How much frustration a ferromagnet on a six-coordinated trigonal net survives, J = (J₁, −1, −0.25)

Spins 1/2 sit on an infinite six-coordinated trigonal net. Its 3D cell has six sites (A1 to A6), and A2(1,0,0) is A2 shifted by (1,0,0) cells. Each cell's 18 bonds form three symmetry classes:
class 1, J₁ > 0: A1–A2, A1–A2(1,0,0), A3–A4, A3–A4(−1,0,0), A5–A6, A5–A6(−1,0,0) (making chains)
class 2, J₂ = −1: A1–A3(1,1,0), A1–A5(−1,1,−1), A2–A4(0,−1,0), A2–A6(0,−1,1), A3–A5(−1,0,−1), A4–A6(−1,0,1) (making chains)
class 3, J₃ = −0.25: A1–A6, A1–A6(−1,0,0), A2–A3, A2–A3(1,0,0), A4–A5, A4–A5(−1,0,0) (making chains)
H = Σ J Sᵢ·Sⱼ counts each bond once, with ħ = 1. Bound J₁*, the largest J₁ at which the fully polarized state is a ground state.

Bounds are rounded outwards (lower ones down, upper ones up). Gaps and percentages come from the printed bounds.

Let p₁, p₂, p₃ average the singlet projector Π = 1/4 − S·S by class. A cell's energy exceeds the polarized state's by −6J₁p₁ + 6p₂ + 1.5 p₃. Three spins obey aΠ₁₂ + bΠ₂₃ ≥ Π₁₃/(1/a + 1/b) for a, b > 0, like conductances in series. The path A1–A6–A4(1,0,−1)–A5(0,0,−1)–A3(1,0,0)–A2 spans a class-1 bond. Sharing each ferromagnetic coupling among that path's symmetry copies gives 1/2 to each of its two class-2 bonds and 1/12 to each of its three class-3 bonds. So J₁* ≥ 1/(2 × 2 + 3 × 12) = 1/40.

To test magnons of long wavelength, tilt the spins by small angles proportional to u = 0, 0, −4, 6, 6, −4 on A1, A2, A3, A4, A5, A6, growing by 0, 5 and 10 per cell along the axes. A bond's Π is then proportional to (Δu)², and by class Σ(Δu)² is 4 × 10² = 400, 4 × 1² = 4 and 4 × 4² = 64. So J₁* ≤ (4 + 0.25 × 64)/400 = 1/20 = 0.05.

A search for compact bound states of two, three or four magnons found none that beats one magnon.

Spread the coefficients of −6J₁p₁ + 6p₂ + 1.5 p₃ over a cluster to make an operator W, perhaps with added terms whose weights cancel over equivalent places. If W ≥ 0, then summing its symmetry copies shows that no state lies below the polarized one, so J₁* ≥ J₁. Here are three of 26 clusters tried with tuned weights, each the best trade-off of bound and simplicity in its size range:
I, a hexagon with two of its 23 neighbours: A1, A6, A5, A4, A2(0,1,0), A3(1,1,0), A4(1,0,0), A5(1,0,0)
II, a hexagon with three of its 23 neighbours: A1, A6, A5, A4, A2(0,1,0), A3(1,1,0), A6(−1,0,0), A4(1,0,0), A5(1,0,0)
III, a hexagon with six of its 18 neighbours: A1, A2, A3(1,0,0), A4, A5, A6(−1,0,0), A2(0,1,0), A4(0,0,−1), A6(0,−1,1), A5(0,0,−1), A3(1,1,0), A1(1,−1,1)
The table has the best J₁ at which a search by Newton's method certified each, to 0.001, with the number of free weights in brackets.
cluster | sites | equal weights | tuned weights | added pair terms | added four-site terms | gap relative to 0.050 | seconds
I | 8 | 0.013 | 0.024 (6) | 0.024 (13) | 0.024 (28) | 52% | 0.4
II | 9 | 0.013 | 0.024 (8) | 0.024 (18) | 0.024 (63) | 52% | 3
III | 12 | 0.037 | 0.037 (2) | 0.037 (6) | not run | 26% | 0.9

At J₁ = 0.037, number the sites of III from 1 to 12 and share out these weights evenly:
Π, class 1, total −0.222: −0.222 over 1–2, 3–4, 5–6
Π, class 2, total 6: 3 over 1–11, 3–10, 5–12; 3 over 2–9, 4–7, 6–8
Π, class 3, total 1.5: 0.8 over 1–6, 2–3, 4–5; 0.7 over 7–11, 8–10, 9–12
Interval Cholesky factorization proves W ≥ 0.0021 outside the polarized multiplet, where it vanishes, so J₁* ≥ 0.037.

So 0.037 ≤ J₁* ≤ 0.050. Cluster III closes 48% of the distance from 0.025 to 0.050. No state tried beats the single magnon's 0.050, but the bounds leave room for one.